Binary alloy on the fcc lattice, with V₁, V₂ and Y

The infinite fcc lattice consists of the integer points (x, y, z) with x + y + z even, with metric R² = x² + y² + z². Each site has an occupation n = 0 or 1, and H = Σ V nᵢnⱼ + Σ Y nᵢnⱼnₖnₗ, counting each pair once, with couplings labelled by symmetry class. A solute atom has n = 1, and a host atom n = 0. Y acts on every image of the regular tetrahedron (0,0,0), (1,1,0), (1,0,1), (0,1,1) (2 per site).

class | R² | example | pairs per site
1 | 2 | (0,0,0) to (1,1,0) | 6
2 | 4 | (0,0,0) to (2,0,0) | 3

Bound the least energy per site E₀ at each concentration θ from 0 to 1, for (V₁, V₂, Y) = (4, −1, −1), (8, 3, −1), (4, 2, 1), (8, 7, −3) and (6, 3, −2).

With spatial averages θ = ⟨n⟩, P = ⟨nᵢnⱼ⟩ and U = ⟨nᵢnⱼnₖnₗ⟩, the energy per site is E = 6V₁P₁ + 3V₂P₂ + 2YU. An inequality that holds in every state of a small cluster can be averaged over all the cluster's symmetry images. That makes it a linear constraint on these moments in any configuration, periodic or not. Below, a, b, c, … are the values on a cluster's sites, in order, and brackets give the classes of their pairs. Coexisting domains of two structures attain the chord between their points (θ, E). Kanamori's method proves a chord to be E₀ by writing E minus the chord as a sum of nonnegative terms.

For (4, −1, −1), E = 24P₁ − 3P₂ − 2U. A search of periodic cells suggests these structures, with moments (θ, P₁, P₂, U):
I: the pure host; (0, 0, 0, 0); E = 0
II: solute atoms only at (0,0,0), with periods (2,0,0), (0,2,0), (0,0,2) (4-site cell, L1₂ order); (1/4, 0, 1/4, 0); E = −3/4
III: solute atoms only where y ≡ 0 mod 2 (2-site cell, L1₀ order); (1/2, 1/6, 1/2, 0); E = 5/2
IV: host atoms only at (0,0,0), with periods (2,0,0), (0,2,0), (0,0,2) (4-site cell, L1₂ order); (3/4, 1/2, 3/4, 0); E = 39/4
V: the pure solute; (1, 1, 1, 1); E = 19

On the pair a (0,0,0), b (2,0,0) [in class 2], L₁ = ⟨b(1−a)⟩ = θ − P₂ ≥ 0.
On the regular tetrahedron a (0,0,0), b (1,1,0), c (1,0,1), d (0,1,1), add these lines, whose means follow the arrows:
  ab + ac + ad + bc + bd + cd → 6P₁
  −6abcd → −6U
Over 2⁴ states the least sum is 0, so L₂ = P₁ − U ≥ 0.
Chord I–II is exact, as E + 3θ = 3L₁ + 2L₂ + 22P₁ ≥ 0.
On the sites of L₂, add:
  −(a + b + c + d) → −4θ
  ab + ac + ad + bc + bd + cd → 6P₁
  −3abcd → −3U
Over 2⁴ states the least sum is −1, so L₃ = 1 − 4θ + 6P₁ − 3U ≥ 0.
Chord II–III is exact, as E − (13θ − 4) = 3L₁ + 4L₃ + 10U ≥ 0.
On the regular tetrahedron a (0,0,0), b (1,1,0), c (1,0,1), d (0,1,1) [all pairs in class 1; abcd in U], L₄ = ⟨a(1−b)(1−c)(1−d) + (1−a)(1−c)(1−d) + (1−a)(1−b)(1−d) + (1−a)(1−b)(1−c)⟩ = 3 − 8θ + 6P₁ − U ≥ 0.
Chord III–IV is exact, as E − (29θ − 12) = 3L₁ + 4L₄ + 2U ≥ 0.
On (0,0,0), (1,1,0) [in class 1], L₅ = ⟨(1−a)(1−b)⟩ = 1 − 2θ + P₁ ≥ 0.
Chord IV–V is exact, as E − (37θ − 18) = 3L₁ + 2L₄ + 12L₅ ≥ 0.

The formation energies E − 19θ are −11/2 (II), −7 (III) and −9/2 (IV). A linear program at fixed θ also bounds E₀, starting from the range that the one-site moment leaves each term alone (Fréchet's inequalities). The table gives its bound at the θ of II, III and IV as larger clusters are admitted, and the worst gap there, relative to the 21/8 by which III beats a random arrangement with the same θ, which has E = 41/8.

θ | 1/4 | 1/2 | 3/4 | gap
each term alone (Fréchet) | −5/4 | −5/2 | 33/4 | 190%
plus L on ≤ 4 sites | −3/4 | 5/2 | 39/4 | 0

For (8, 3, −1), E = 48P₁ + 9P₂ − 2U. The candidates are:
I: θ = 0, E = 0
VI: solute atoms only where 3x + 5y − z ≡ 0 mod 12 (6-site cell, space group C2/m); (1/6, 0, 0, 0); E = 0
VII: solute atoms only where 2x + z ≡ 0 mod 4 (4-site cell, D0₂₂ order); (1/4, 0, 1/6, 0); E = 3/2
VIII: solute atoms only where x − z ≡ 0 mod 3 (3-site cell, space group Immm); (1/3, 1/18, 1/9, 0); E = 11/3
IX: solute atoms only where 2x + z ≡ 0, 1 mod 4 (4-site cell, chalcopyrite-like order); (1/2, 1/6, 1/3, 0); E = 11
X: host atoms only where x − z ≡ 0 mod 3 (3-site cell, space group Immm); (2/3, 7/18, 4/9, 0); E = 68/3
XI: host atoms only where 3x + 5y − z ≡ 0 mod 12 (6-site cell, space group C2/m); (5/6, 2/3, 2/3, 1/3); E = 112/3
V: θ = 1, E = 55

Chord I–VI is exact, as E = 2L₂ + 46P₁ + 9P₂ ≥ 0.
On the regular octahedron a (1,0,−1), b (1,−1,0), c (0,0,0), d (2,0,0), e (1,1,0), f (1,0,1) [ab, ac, ad, ae, bc, bd, bf, ce, cf, de, df, ef in class 1; af, be, cd in 2], the integer N = a+b+c+d+e+f has ⟨N⟩ = 6θ and ⟨N²⟩ = 6θ + 24P₁ + 6P₂, so (N−1)(N−2) ≥ 0 gives L₆ = 1 − 6θ + 12P₁ + 3P₂ ≥ 0.
Chord VI–VII is exact, as E − (18θ − 3) = 2L₂ + 3L₆ + 10P₁ ≥ 0.
Chord VII–VIII is exact, as E − (26θ − 5) = 2L₃ + 3L₆ + 4U ≥ 0.
On the sites of L₆, N = a+b+c+d+e+f has ⟨N⟩ = 6θ and ⟨N²⟩ = 6θ + 24P₁ + 6P₂, so (N−2)(N−3) ≥ 0 gives L₇ = 1 − 4θ + 4P₁ + P₂ ≥ 0.
Chord VIII–IX is exact, as E − (44θ − 11) = 2L₃ + 9L₇ + 4U ≥ 0.
On the sites of L₆, N = a+b+c+d+e+f has ⟨N⟩ = 6θ and ⟨N²⟩ = 6θ + 24P₁ + 6P₂, so (N−3)(N−4) ≥ 0 gives L₈ = 2 − 6θ + 4P₁ + P₂ ≥ 0.
Chord IX–X is exact, as E − (70θ − 24) = 2L₄ + 9L₈ ≥ 0.
On the sites of L₆, N = a+b+c+d+e+f has ⟨N⟩ = 6θ and ⟨N²⟩ = 6θ + 24P₁ + 6P₂, so (N−4)(N−5) ≥ 0 gives L₉ = 10 − 24θ + 12P₁ + 3P₂ ≥ 0.
Chord X–XI is exact, as E − (88θ − 36) = 2L₄ + 3L₉ ≥ 0.
On the sites of L₁, L₁₀ = ⟨(1−a)(1−b)⟩ = 1 − 2θ + P₂ ≥ 0.
Chord XI–V is exact, as E − (106θ − 51) = 2L₄ + 36L₅ + 9L₁₀ ≥ 0.
The formation energies E − 55θ are −55/6 (VI), −49/4 (VII), −44/3 (VIII), −33/2 (IX), −14 (X) and −17/2 (XI).

For (4, 2, 1), E = 24P₁ + 6P₂ + 2U. The candidates are:
I: θ = 0, E = 0
VI: θ = 1/6, E = 0
VIII: θ = 1/3, E = 2
XII: solute atoms only where x + y − z ≡ 0 mod 4 (2-site cell, L1₁ order); (1/2, 1/4, 0, 0); E = 6
X: θ = 2/3, E = 12
XIII: host atoms only where 2x + z ≡ 0 mod 4 (4-site cell, D0₂₂ order); (3/4, 1/2, 2/3, 0); E = 16
XI: θ = 5/6, E = 62/3
V: θ = 1, E = 32

Chord I–VI is exact, as E = 24P₁ + 6P₂ + 2U ≥ 0.
Chord VI–VIII is exact, as E − (12θ − 2) = 2L₆ + 2U ≥ 0.
Chord VIII–XII is exact, as E − (24θ − 6) = 6L₇ + 2U ≥ 0.
Chord XII–X is exact, as E − (36θ − 12) = 6L₈ + 2U ≥ 0.
Chord X–XIII is exact, as E − (48θ − 20) = 2L₉ + 2U ≥ 0.
On the sites of L₂, add:
  a + b + c + d → 4θ
  −(ab + ac + ad + bc + bd + cd) → −6P₁
  2abcd → 2U
Over 2⁴ states the least sum is 0, so L₁₁ = 2θ − 3P₁ + U ≥ 0.
Chord XIII–XI is exact, as E − (56θ − 26) = 6L₅ + 2L₉ + 2L₁₁ ≥ 0.
Chord XI–V is exact, as E − (68θ − 36) = 30L₅ + 6L₁₀ + 2L₁₁ ≥ 0.
The formation energies E − 32θ are −16/3 (VI), −26/3 (VIII), −10 (XII), −28/3 (X), −8 (XIII) and −6 (XI).

For (8, 7, −3), E = 48P₁ + 21P₂ − 6U. The candidates are:
I: θ = 0, E = 0
VI: θ = 1/6, E = 0
XIV: solute atoms only where 3x + 5y − z ≡ 0, 4 mod 12 (6-site cell, space group C2/m); (1/3, 1/12, 0, 0); E = 4
XV: solute atoms only at (0,0,0), (1,1,0), (1,0,3), (0,1,3), with periods (2,2,0), (2,0,2), (0,2,2) (8-site cell, space group Fd-3m); (1/2, 1/4, 0, 1/8); E = 45/4
XVI: host atoms only where 3x + 5y − z ≡ 0, 4 mod 12 (6-site cell, space group C2/m); (2/3, 5/12, 1/3, 1/6); E = 26
XI: θ = 5/6, E = 44
V: θ = 1, E = 63

Chord I–VI is exact, as E = 6L₂ + 42P₁ + 21P₂ ≥ 0.
On a (1,0,−1), b (1,−1,0), c (0,0,0), d (2,0,0), e (1,1,0), f (0,−1,1), g (1,0,1), k (0,1,1), add:
  −(a + b + c + d + e + g) → −6θ
  ab + ac + ad + ae + bc + bd + bg + ce + cg + de + dg + eg → 12P₁
  ag + be + cd → 3P₂
  −(bcfg + cegk) → −2U
Over 2⁸ states the least sum is −1, so L₁₂ = 1 − 6θ + 12P₁ + 3P₂ − 2U ≥ 0.
Chord VI–XIV is exact, as E − (24θ − 4) = L₆ + 3L₁₂ + 9P₂ ≥ 0.
On a (0,0,0), b (2,0,0), c (1,1,0), d (0,2,0), e (2,2,0), f (1,0,1), g (0,1,1), k (2,1,1), l (1,2,1), add:
  −(c + f + g + k + l) → −5θ
  cf + cg + ck + cl + fg + fk + gl + kl → 8P₁
  fl + gk → 2P₂
  −(acfg + bcfk + cdgl + cekl) → −4U
Over 2⁹ states the least sum is −1, so L₁₃ = 1 − 5θ + 8P₁ + 2P₂ − 4U ≥ 0.
Chord XIV–XV is exact, as E − ((87/2)θ − 21/2) = 9L₇ + (3/2)L₁₃ + 9P₂ ≥ 0.
On a (1,0,−1), b (0,1,−1), c (2,1,−1), d (1,2,−1), e (0,0,0), f (2,0,0), g (1,1,0), k (0,2,0), l (2,2,0), m (1,0,1), o (0,1,1), p (2,1,1), r (1,2,1), add:
  2g − 4(a + b + c + d + e + f + k + l + m + o + p + r) → −46θ
  ab + ac + ae + af + bd + be + bk + cd + cf + cl + dk + dl + em + eo + fm + fp + ko + kr + lp + lr + mo + mp + or + pr → 24P₁
  ad + am + bc + bo + cp + dr + ef + ek + fl + kl + mr + op → 12P₂
  −(abeg + acfg + bdgk + cdgl + egmo + fgmp + gkor + glpr) → −8U
Over 2¹³ states the least sum is −18, so L₁₄ = 9 − 23θ + 12P₁ + 6P₂ − 4U ≥ 0.
Chord XV–XVI is exact, as E − ((177/2)θ − 33) = (15/2)L₈ + (9/2)L₁₀ + (3/2)L₁₄ ≥ 0.
Chord XVI–XI is exact, as E − (108θ − 46) = 6L₄ + L₉ + 18L₁₀ ≥ 0.
Chord XI–V is exact, as E − (114θ − 51) = 10L₄ + 21L₁₀ + 4L₁₁ ≥ 0.
The formation energies E − 63θ are −21/2 (VI), −17 (XIV), −81/4 (XV), −16 (XVI) and −17/2 (XI).

For (6, 3, −2), E = 36P₁ + 9P₂ − 4U. The candidates are:
I: θ = 0, E = 0
VI: θ = 1/6, E = 0
VIII: θ = 1/3, E = 3
XV: θ = 1/2, E = 17/2
XVI: θ = 2/3, E = 52/3
XI: θ = 5/6, E = 86/3
V: θ = 1, E = 41

Chord I–VI is exact, as E = 4L₂ + 32P₁ + 9P₂ ≥ 0.
Chord VI–VIII is exact, as E − (18θ − 3) = L₆ + 2L₁₂ ≥ 0.
Chord VIII–XV is exact, as E − (33θ − 8) = 7L₇ + L₁₃ ≥ 0.
On a (0,0,−2), b (0,−1,−1), c (−1,0,−1), d (1,0,−1), e (0,1,−1), f (0,−2,0), g (−1,−1,0), k (1,−1,0), l (−2,0,0), m (0,0,0), o (2,0,0), p (−1,1,0), r (1,1,0), s (0,2,0), t (0,−1,1), u (−1,0,1), v (1,0,1), w (0,1,1), β (0,0,2), add:
  −3(a + f + l + o + s + β) − 6(b + c + d + e + g + k + p + r + t + u + v + w) − 16m → −106θ
  2(bm + cm + dm + em + gm + km + mp + mr + mt + mu + mv + mw) + ab + ac + ad + ae + bc + bd + bf + bg + bk + ce + cg + cl + cp + de + dk + do + dr + ep + er + es + fg + fk + ft + gl + gt + gu + ko + kt + kv + lp + lu + or + ov + ps + pu + pw + rs + rv + rw + sw + tu + tv + tβ + uw + uβ + vw + vβ + wβ → 72P₁
  am + be + bt + cd + cu + dv + ew + fm + gk + gp + kr + lm + mo + ms + mβ + pr + tw + uv → 18P₂
  −(bcgm + bdkm + cemp + demr + gmtu + kmtv + mpuw + mrvw) → −8U
Over 2¹⁹ states the least sum is −36, so L₁₅ = 18 − 53θ + 36P₁ + 9P₂ − 4U ≥ 0.
Chord XV–XVI is exact, as E − (53θ − 18) = L₁₅ ≥ 0.
Chord XVI–XI is exact, as E − (68θ − 28) = 4L₄ + L₉ + 6L₁₀ ≥ 0.
Chord XI–V is exact, as E − (74θ − 33) = 8L₄ + 9L₁₀ + 4L₁₁ ≥ 0.
The formation energies E − 41θ are −41/6 (VI), −32/3 (VIII), −12 (XV), −10 (XVI) and −11/2 (XI).

The searches whose results were kept took 4 s.